Choosing moments to bound the energy of an acyclic C₁₂H₁₄ non-Kekulé diradical in the Pariser–Parr–Pople model

The molecule is C₁₂H₁₄, with the SMILES [CH2]C(=C)C(=CC=CC=C)C([CH2])=C. Its 12 carbons, numbered in that order, have one π orbital each, and the 11 bonds are 1–2–3, 4–5–6–7–8–9, 10–11, 2–4, 4–10 and 10–12. The Hamiltonian is H = −t Σ hᵢⱼ + U Σ nᵢ↑nᵢ↓ + Σ Vᵢⱼ(nᵢ − 1)(nⱼ − 1), where hᵢⱼ = Σσ (c†ᵢσ cⱼσ + h.c.) hops along a bond. Here t = 2.4 eV and U = 8 eV. The geometry is idealized as flat, with bonds of 1.4 Å and 120° angles; 1–2–4–5, 2–4–5–6, 2–4–10–11, 4–5–6–7, 5–6–7–8 and 6–7–8–9 are trans. The last sum has each pair of atoms once. At r Å apart, Vᵢⱼ is the screened form U/(2√(1 + 0.6117r²)) rounded to 0.01 eV, which at the shortest distances gives 2.70 eV at 1.40 Å, 1.87 eV at 2.42 Å and 1.66 eV at 2.80 Å.

E₀ is the lowest energy of this finite lattice model with 12 π electrons. Which of 11 families of constraints raise a lower bound on it most cheaply?

Bounds are rounded outwards (lower ones down, upper ones up). Unless stated otherwise, gaps and percentages come from the printed numbers.

The Hückel levels are ±5.270, ±4.085, ±3.394, ±2.582, ±0.844 and 0 (twice) eV, so 12 free electrons leave an open shell, with two in the two orbitals at 0 eV, at a total of −32.35 eV. With the interaction, the best determinant found, with Sᶻ = 1, gives E₀ ≤ −18.587 eV, and a Lanczos vector of spin 1 over 853,776 determinants gives E₀ ≤ −20.330 eV. Their difference, 1.743 eV, serves as the correlation energy.

A ground state makes the matrix ⟨A†B⟩ positive semidefinite for A, B in any list of operators, and has ⟨A†(Σnᵢ − 12)⟩ = 0, so the least ⟨H⟩ under these conditions is a lower bound. The first list has 1, cᵢσ, nᵢ, nᵢ↑nᵢ↓, cᵢ↑cᵢ↓, the spins Sᵢ and their adjoints. Averaging over spin rotations and particle–hole conjugation leaves 311 unknown moments, and the bound is −32.351 eV, which up to rounding is no better than dropping the interaction. No state has the optimal moments found. They make atom 2 empty, single and double with probabilities p₀ = 0.000, p₁ = 1.000 and p₂ = 0.000, for which Cauchy–Schwarz limits √(⟨h₁₂⟩² + ⟨h₂₃⟩² + ⟨h₂₄⟩²) to √(8p₁)(√p₀ + √p₂) = 0.00, yet they have √(1.297² + 1.297² + 0.768²) = 1.99.

At atom 2 the equations of motion are
  [c₂↑, H] = −2.4c₁↑ − 2.4c₃↑ − 2.4c₄↑ + 8n₂↓c₂↑ + φc₂↑,
  [n₂↓c₂↑, H] = 8n₂↓c₂↑ + φn₂↓c₂↑ − 2.4(n₂↓c₁↑ − S⁻₂c₁↓ + c†₁↓c₂↑c₂↓) − 2.4(n₂↓c₃↑ − S⁻₂c₃↓ + c†₃↓c₂↑c₂↓) − 2.4(n₂↓c₄↑ − S⁻₂c₄↓ + c†₄↓c₂↑c₂↓),
where φ = 2.7(n₁ − 1) + 2.7(n₃ − 1) + 2.7(n₄ − 1) + 1.87(n₅ − 1) + … is the potential of the other atoms.
They suggest some of these 11 candidates, each taken together with adjoints, spin-rotated images and i ↔ j:
- Hubbard operators: nᵢ↓cᵢ↑ on the 12 atoms
- singlet pairs: cᵢ↑cⱼ↓ − cᵢ↓cⱼ↑ on the 11 bonds
- triplet pairs: cᵢ↑cⱼ↑ on the 11 bonds
- spin-dressed electrons: Sᶻᵢcⱼ↑ + S⁻ᵢcⱼ↓ on the 11 bonds
- charge-dressed electrons: nᵢcⱼ↑ on the 11 bonds
- pair-dressed holes: c†ⱼ↓cᵢ↑cᵢ↓ on the 11 bonds
- exchange operators: Sᵢ·Sⱼ on the 11 bonds
- spin-dressed Hubbard operators: Sᶻᵢ(nⱼ↓ − ½)cⱼ↑ + S⁻ᵢ(nⱼ↑ − ½)cⱼ↓ on the 11 bonds
- distant spin dressings: Sᶻᵢcₖ↑ + S⁻ᵢcₖ↓ on the 13 pairs i, k two bonds apart
- distant pairs: cᵢσ cₖσ′ on the 13 pairs i, k two bonds apart
- two-site density matrices: ρ ⪰ 0 on the 11 bonds

Each round tries every candidate left. The table gives the share of the remaining gap that it closes, and in brackets the moments that it adds. Of those that close at least 2% and a third of the round's largest share, the best per added moment is kept. A row ends when its family is kept. We stop after six rounds. Figures for sets whose bounds aren't printed use unrounded values.

candidate | round 1 | round 2 | round 3 | round 4 | round 5 | round 6
Hubbard operators | 77% (97) | 67% (86)
singlet pairs | 46% (55) | 23% (55) | 0% (55) | 1% (55) | 0% (42) | 10% (42)
triplet pairs | 0% (55) | 0% (55) | 0% (55) | 0% (55) | 0% (42) | 0% (42)
spin-dressed electrons | 0% (218) | 46% (207) | 44% (317)
charge-dressed electrons | 55% (218) | 34% (207) | 31% (317) | 29% (485)
pair-dressed holes | 47% (194) | 23% (194) | 9% (304) | 7% (498) | 17% (653) | 21% (614)
exchange operators | 0% (165) | 0% (165) | 0% (165) | 0% (165) | 0% (165) | 0% (165)
spin-dressed Hubbard operators | 0% (244) | 15% (233) | 20% (317) | 22% (472) | 19% (640) | 12% (640)
distant spin dressings | 0% (275) | 13% (275) | 34% (399) | 26% (633) | 33% (815) | 23% (794)
distant pairs | 0% (312) | 6% (312) | 1% (286) | 11% (286) | 13% (286)
two-site density matrices | 33% (11)

round | added | moments | largest block | seconds for the kept set | E₀ ≥ | gap/correlation energy
1 | two-site density matrices | 322 | 13 | 0.2 | −28.412 | 464%
2 | Hubbard operators | 408 | 24 | 0.2 | −23.000 | 153%
3 | spin-dressed electrons | 725 | 46 | 0.5 | −21.835 | 86%
4 | charge-dressed electrons | 1210 | 68 | 1.7 | −21.393 | 61%
5 | distant pairs | 1496 | 68 | 3.2 | −21.257 | 53%
6 | singlet pairs | 1538 | 68 | 3.2 | −21.164 | 48%

The spin-dressed electrons work together with the two-site density matrices: they raise the bound by under 0.001 eV in round 1, but by 3.705 eV in round 2. Once the Hubbard operators are in, the gain from pair-dressed holes falls from 1.875 eV to 0.246 eV. Leaving one family out of the final set multiplies its gap by 1.01 (two-site density matrices), 1.35 (Hubbard operators), 2.2 (spin-dressed electrons), 1.44 (charge-dressed electrons), 1.28 (distant pairs) and 1.11 (singlet pairs).

Here are some uncertified moments of the optima found, beside the trial state's. Spin correlations are left out where the energy needn't fix them yet.

moment | round 1 | round 2 | round 6 | trial state
⟨n₁↑n₁↓⟩ | 0.052 | 0.070 | 0.093 | 0.094
⟨n₂↑n₂↓⟩ | 0.052 | 0.172 | 0.175 | 0.177
⟨n₃↑n₃↓⟩ | 0.052 | 0.071 | 0.093 | 0.095
⟨n₄↑n₄↓⟩ | 0.053 | 0.147 | 0.165 | 0.168
⟨n₅↑n₅↓⟩ | 0.055 | 0.143 | 0.156 | 0.159
⟨h₁₂⟩ | 1.211 | 1.195 | 1.161 | 1.171
⟨h₂₃⟩ | 1.218 | 1.197 | 1.160 | 1.174
⟨h₂₄⟩ | 0.965 | 0.812 | 0.794 | 0.719
⟨h₄₅⟩ | 1.231 | 1.217 | 1.259 | 1.328
⟨h₄,₁₀⟩ | 0.945 | 0.816 | 0.795 | 0.722
⟨S₁·S₂⟩ | – | – | −0.267 | −0.276
⟨S₂·S₃⟩ | – | – | −0.267 | −0.277
⟨S₂·S₄⟩ | – | – | −0.123 | −0.092
⟨S₄·S₅⟩ | – | – | −0.294 | −0.318

The mean occupations per one-electron orbital, each rounded on its own, are:

level | round 1 | round 2 | round 6 | trial state
−5.270 | 1.990 | 1.976 | 1.958 | 1.947
−4.085 | 1.997 | 1.957 | 1.940 | 1.928
−3.394 | 2.000 | 1.937 | 1.906 | 1.897
−2.582 | 1.969 | 1.900 | 1.888 | 1.871
−0.844 | 1.960 | 1.581 | 1.677 | 1.705
0.000 | 1.000 | 1.000 | 1.000 | 1.000
0.844 | 0.040 | 0.419 | 0.323 | 0.295
2.582 | 0.031 | 0.100 | 0.112 | 0.130
3.394 | 0.000 | 0.063 | 0.094 | 0.103
4.085 | 0.003 | 0.043 | 0.060 | 0.072
5.270 | 0.010 | 0.024 | 0.042 | 0.053

With the multipliers checked in interval arithmetic, the families kept give −21.164 ≤ E₀ ≤ −20.330 eV. For the plain Hubbard model on the same graph, in units of t, here is the bracket with the first list and Hubbard operators, and the share of it that one more family closes.

model | Hubbard, U = 1t | Hubbard, U = 2t | Hubbard, U = 4t
E₀ ≤ | −10.976 | −8.952 | −6.159
E₀ ≥ | −11.306 | −9.648 | −7.296
singlet pairs | 0% | 0% | 0%
triplet pairs | 0% | 0% | 0%
spin-dressed electrons | 62% | 60% | 57%
charge-dressed electrons | 15% | 17% | 20%
pair-dressed holes | 11% | 10% | 8%
exchange operators | 0% | 0% | 0%
spin-dressed Hubbard operators | 14% | 20% | 30%
distant spin dressings | 64% | 53% | 36%
distant pairs | 0% | 0% | 0%
two-site density matrices | 0% | 0% | 0%